Ground-state positivity for the Ising model in a tilted field on a square

Each site has a spin ½ with Pauli matrices X, Y, Z, and a string is a product of these. Without a trial state, bound ⟨O⟩ from below in every ground state, for
  (a) H = −4Z₁Z₂ − 4Z₁Z₄ − 4Z₂Z₃ − 4Z₃Z₄ − 4X₁ − 4X₂ − 4X₃ − 4X₄ − Z₁ − Z₂ − Z₃ − Z₄
    O = X₁
  (b) H = Z₁Z₂ + Z₁Z₄ − Z₂Z₃ − Z₃Z₄ − 2X₁ − 2X₂ − X₃ − 2X₄ − 2Z₁ − Z₂ − Z₃ − Z₄
    O = X₂
  (c) H = Z₁Z₂ + Z₁Z₄ + Z₂Z₃ + Z₃Z₄ − 2X₁ − 2X₂ − 3X₃ − 3X₄ − Z₁ − Z₂ − Z₃ − Z₄
    O = X₄
  (d) H = 3Z₁Z₂ + 3Z₁Z₄ + 3Z₂Z₃ + 3Z₃Z₄ − 3X₁ − 3X₂ − 3X₃ − 3X₄ − Z₁ − Z₂ − Z₃ − Z₄
    O = X₁

Lower bounds are rounded down. Percentages come from the rounded numbers as printed.

(a) No operator A can lower a ground state's energy E₀, so ⟨A†[H, A]⟩ = ⟨A†(H − E₀)A⟩ ≥ 0. Write Re for the Hermitian part. Squares have nonnegative means in any state. Take
  A₁ = 5Z₁ − 2iY₁
    [H, A₁] = 16X₁Z₂ + 16X₁Z₄ + 40iY₁ − 16Z₁ + 4X₁
    Re(A₁†[H, A₁]) = −160 + 32Z₁Z₂ + 32Z₁Z₄ + 232X₁ + 8Z₁
  A₂ = 1 − 10Z₁ + 5iY₁ + 4Z₂ + 4Z₄
    A₂†A₂ = 158 − 100X₁ − 80Z₁Z₂ − 80Z₁Z₄ − 20Z₁ + 32Z₂Z₄ + 8Z₂ + 8Z₄
Let W = 5Re(A₁†[H, A₁]) + 2A₂†A₂, and compare it with O term by term:
operator | coefficient in W | in 960·O
X₁ | 5·232 + 2·(−100) = 960 | 960
Z₁Z₂ | 5·32 + 2·(−80) = 0 | 0
Z₁Z₄ | 5·32 + 2·(−80) = 0 | 0
Z₁ | 5·8 + 2·(−20) = 0 | 0
Z₂Z₄ | 2·32 = 64 | 0
Z₂ | 2·8 = 16 | 0
Z₄ | 2·8 = 16 | 0
1 | 5·(−160) + 2·158 = −484 | 0
So 960·O = W + 484 − 64Z₂Z₄ − 16Z₂ − 16Z₄. As ⟨W⟩ ≥ 0 and no string's mean exceeds 1 in size, ⟨O⟩ ≥ (484 − 64 − 16 − 16)/960 = 97/240 ≥ 0.4041.

Numerically (uncertified) the mean is 0.475, of which the bound proves 85%.

(b) Take
  A₁ = Y₂ + 2iZ₂
    [H, A₁] = −2iZ₁X₂ + 2iX₂Z₃ − 4iZ₂ − 8Y₂ + 2iX₂
    Re(A₁†[H, A₁]) = −16 − 2Z₁Z₂ + 2Z₂Z₃ + 20X₂ + 2Z₂
Let W = Re(A₁†[H, A₁]):
operator | in W | in 20·O
X₂ | 20 | 20
Z₁Z₂ | −2 | 0
Z₂Z₃ | 2 | 0
Z₂ | 2 | 0
1 | −16 | 0
So 20·O = W + 16 + 2Z₁Z₂ − 2Z₂Z₃ − 2Z₂. Thus ⟨O⟩ ≥ (16 − 2 − 2 − 2)/20 = 1/2 = 0.5.

Numerically the mean is 0.808, of which the bound proves 62%.

(c) A commutator with H has mean 0 in any eigenstate. Take
  A₁ = 2Y₄ + 3iZ₄
    [H, A₁] = −4iZ₁X₄ − 4iZ₃X₄ − 12iZ₄ − 18Y₄ + 4iX₄
    Re(A₁†[H, A₁]) = −72 − 8Z₁Z₄ − 8Z₃Z₄ + 78X₄ + 8Z₄
  i[H, Y₄]/2 = Z₁X₄ + Z₃X₄ + 3Z₄ − X₄, whose mean is 0
Let W = Re(A₁†[H, A₁]) − 2(i[H, Y₄]/2):
operator | in W | in 80·O
X₄ | 78 − 2·(−1) = 80 | 80
Z₁Z₄ | −8 | 0
Z₃Z₄ | −8 | 0
Z₄ | 8 − 2·3 = 2 | 0
Z₁X₄ | −2 | 0
Z₃X₄ | −2 | 0
1 | −72 | 0
So 80·O = W + 72 + 8Z₁Z₄ + 8Z₃Z₄ − 2Z₄ + 2Z₁X₄ + 2Z₃X₄. Thus ⟨O⟩ ≥ (72 − 8 − 8 − 2 − 2 − 2)/80 = 5/8 = 0.625.

Numerically the mean is 0.951, of which the bound proves 66%.

(d) Take
  A₁ = 5Z₁ − 2iY₁
    [H, A₁] = −12X₁Z₂ − 12X₁Z₄ + 30iY₁ − 12Z₁ + 4X₁
    Re(A₁†[H, A₁]) = −120 − 24Z₁Z₂ − 24Z₁Z₄ + 174X₁ + 8Z₁
  A₂ = 3X₁ − Z₁Z₂ + 2Z₁Z₄ − iY₁Z₂ − 2iY₁Z₄
    A₂†A₂ = 19 + 6Z₁Z₂ + 12Z₁Z₄ − 6X₁
Let W = Re(A₁†[H, A₁]) + 2A₂†A₂:
operator | in W | in 162·O
X₁ | 174 + 2·(−6) = 162 | 162
Z₁Z₂ | −24 + 2·6 = −12 | 0
Z₁Z₄ | −24 + 2·12 = 0 | 0
Z₁ | 8 | 0
1 | −120 + 2·19 = −82 | 0
So 162·O = W + 82 + 12Z₁Z₂ − 8Z₁. Thus ⟨O⟩ ≥ (82 − 12 − 8)/162 = 31/81 ≥ 0.3827.

Numerically the mean is 0.663, of which the bound proves 58%.